Two biased qubits with YY coupling, and one mode with anisotropic coupling

With Pauli matrices X, Y, Z and an untruncated oscillator a, in units of a's quantum,
H = 0.1(X₁ + X₂) + 1.5(Z₁ + Z₂) + 0.5Y₁Y₂ + a†a + [(0.6(X₁ − X₂) + 0.3i(Y₁ − Y₂))a† + h.c.].
Bound the ground energy E from below, by sums of squares and by constraints on the ground state's moments.

Bounds are rounded outwards (lower ones down, upper ones up). Gaps and percentages come from the printed numbers, unless stated otherwise.

H is real and commutes with the relabelling (2 → 1, 1 → 2, a → −a). A Ritz state with up to 10 quanta gives E ≤ −3.4986103, which is S ≈ 0.451 below the uncoupled level at −3.048. Dropping the square A†A with A = 0.6(X₁ − X₂) + 0.3i(Y₁ − Y₂) + a leaves −0.9 + 0.1(X₁ + X₂) + 1.86(Z₁ + Z₂) + 0.72X₁X₂ + 0.68Y₁Y₂, so E ≥ −4.6241, a gap of 2.5 S.

Any other squares A†A may be dropped too, if what remains acts on the qubits alone. Letting A combine a, a† and qubit operators of the same symmetry gives −3.5420, closing 96% of that gap. Further terms in A, the best pair first, with the runners-up in brackets:
X₁X₂a and X₁X₂a†: −3.5050, 99% closed (in their place, the pair with Z₁Z₂a would reach about −3.5071 and that with Y₁Y₂a −3.5130).

Pruned and rounded, such a certificate is H = R + Σ Qᵢⱼvᵢ†vⱼ, with Q positive semidefinite and given by its lower triangle:
v = (X₁ − X₂, i(Y₁ − Y₂), X₁Z₂ − Z₁X₂, i(Y₁Z₂ − Z₁Y₂), a, X₁X₂a, X₁X₂a†),
Q = [0.561; −0.081, 0.028; 0.484, −0.07, 0.468; −0.139, 0.027, −0.112, 0.044; 0.096, −0.036, −0.023, −0.039, 0.31; −0.112, −0.031, −0.041, 0.043, 0, 0.373; −0.392, 0.054, −0.377, 0.082, 0, 0, 0.317].
Expanding reproduces H's terms with oscillators, here up to adjoints and relabelling:
X₁a: 0.096 + 0.112 + 0.392 = 0.6
iY₁a: 0.036 + 0.041 − 0.377 = −0.3
a†a: 0.31 + 0.373 + 0.317 = 1
X₁Z₂a: −0.031 + 0.054 − 0.023 = 0
iY₁Z₂a: 0.039 + 0.043 − 0.082 = 0
What remains is R = −2.519 + 0.1(X₁ + X₂) + 0.092(Z₁ + Z₂) + 0.93X₁X₂ + 0.936Y₁Y₂ − 0.836Z₁Z₂, whose lowest eigenvalue gives E ≥ −3.549. This short version closes 96% of the first gap.

Allowing every A that is linear in the oscillator is the same as minimizing ⟨H⟩ over moments of degree 2 with all ⟨A†A⟩ ≥ 0, and gives −3.49885. An eigenstate also has ⟨[H, O]⟩ = 0, which that optimum violates. Of the most violated cases, these four gain most, with shares from unrounded bounds:
[H, X₁a] = −0.6 + 0.3Z₁ + 0.6X₁X₂ + 0.3iX₁Y₂ − X₁a + 3iY₁a − iZ₁Y₂a − 0.6(Z₁a² − Z₁a†a) has the mean 0.0024. Imposed alone, it closes 1.3% of what is left.
[H, iY₁Z₂a] = 0.3Z₂ + 0.3iY₁X₂ − 0.6(Y₁Y₂ + Z₁Z₂) − X₂a + 3X₁Z₂a + 0.2(Y₁Y₂a − Z₁Z₂a) − iY₁Z₂a − 0.6i(Y₁X₂a² − Y₁X₂a†a) − 1.2(Y₁Y₂a² + Y₁Y₂a†a + Z₁Z₂a² + Z₁Z₂a†a) has the mean 0.0024. Imposed alone, it closes under 1% of what is left.
[H, X₁Z₂a] = −0.6Z₂ + 0.3(X₁X₂ + Z₁Z₂) + 0.6iX₁Y₂ − 0.2iX₁Y₂a − X₁Z₂a + 3iY₁Z₂a − 0.6(X₁X₂a² − X₁X₂a†a + Z₁Z₂a² − Z₁Z₂a†a) + 1.2i(X₁Y₂a² + X₁Y₂a†a) has the mean 0.0012. Imposed alone, it closes under 1% of what is left.
[H, iY₁a] = 0.3 − 0.6Z₁ + 0.6iY₁X₂ − 0.3Y₁Y₂ + 3X₁a − iY₁a − 0.2Z₁a − 1.2(Z₁a² + Z₁a†a) has the mean 0.0012. Imposed alone, it closes under 1% of what is left.
A ground state has ⟨O†[H, O]⟩ ≥ 0 as well, since O cannot lower its energy. One case limits the fourth moment:
O = a²: ⟨1.2(X₁a†²a − X₂a†²a) + 0.6i(Y₁a†²a − Y₂a†²a) + 2a†²a²⟩ ≤ 0.

In the table O runs over the products whose commutator fits the degree, and ⟨Oᵢ†[H, Oⱼ]⟩ is a positive matrix.
constraints | moments | lower bound | gap/S | time
degree 2: squares | 29 | −3.49885 | 5.3e-4 | 10 ms
and [H, O] | 29 | −3.498699 | 2.0e-4 | 10 ms
and O†[H, O] | 29 | −3.498699 | 2.0e-4 | 30 ms
degree 4: squares alone | 68 | −3.49885 | 5.3e-4 | 30 ms
and O†[H, O] for O = a² | 68 | −3.498658 | 1.1e-4 | 30 ms
and [H, O] | 68 | −3.498626 | 3.5e-5 | 30 ms
and O†[H, O] | 68 | −3.4986123* | 4.4e-6 | 0.1 s
*Proved, but the solver was too inaccurate to tell whether these constraints give more.
Squares of degree 4 alone gain nothing, as their quartic terms cannot cancel. The solver's residuals are bounded with the ground state's ‖aᵏψ‖ ≤ 1.8ᵏ, which follows from taking those powers for O. Maximizing ⟨H⟩ under the last row's constraints gives E ≤ −3.4986091 with no trial state.

With ⟨H⟩ held below the Ritz bound, the sixth row encloses these moments of the equal mixture of ground states:
moment | first row's optimum (uncertified) | proved
⟨X₁⟩ | −0.048 | [−0.0477, −0.0476]
⟨Z₁⟩ | −0.864 | [−0.8646, −0.8645]
⟨Y₁Y₂⟩ | −0.192 | [−0.1925, −0.1924]
⟨X₁a⟩ | −0.294 | [−0.2932, −0.2930]
⟨iY₁a⟩ | 0.220 | [0.2202, 0.2203]
⟨a²⟩ | 0.221 | [0.2194, 0.2196]
⟨a†a⟩ | 0.170 | [0.1685, 0.1687]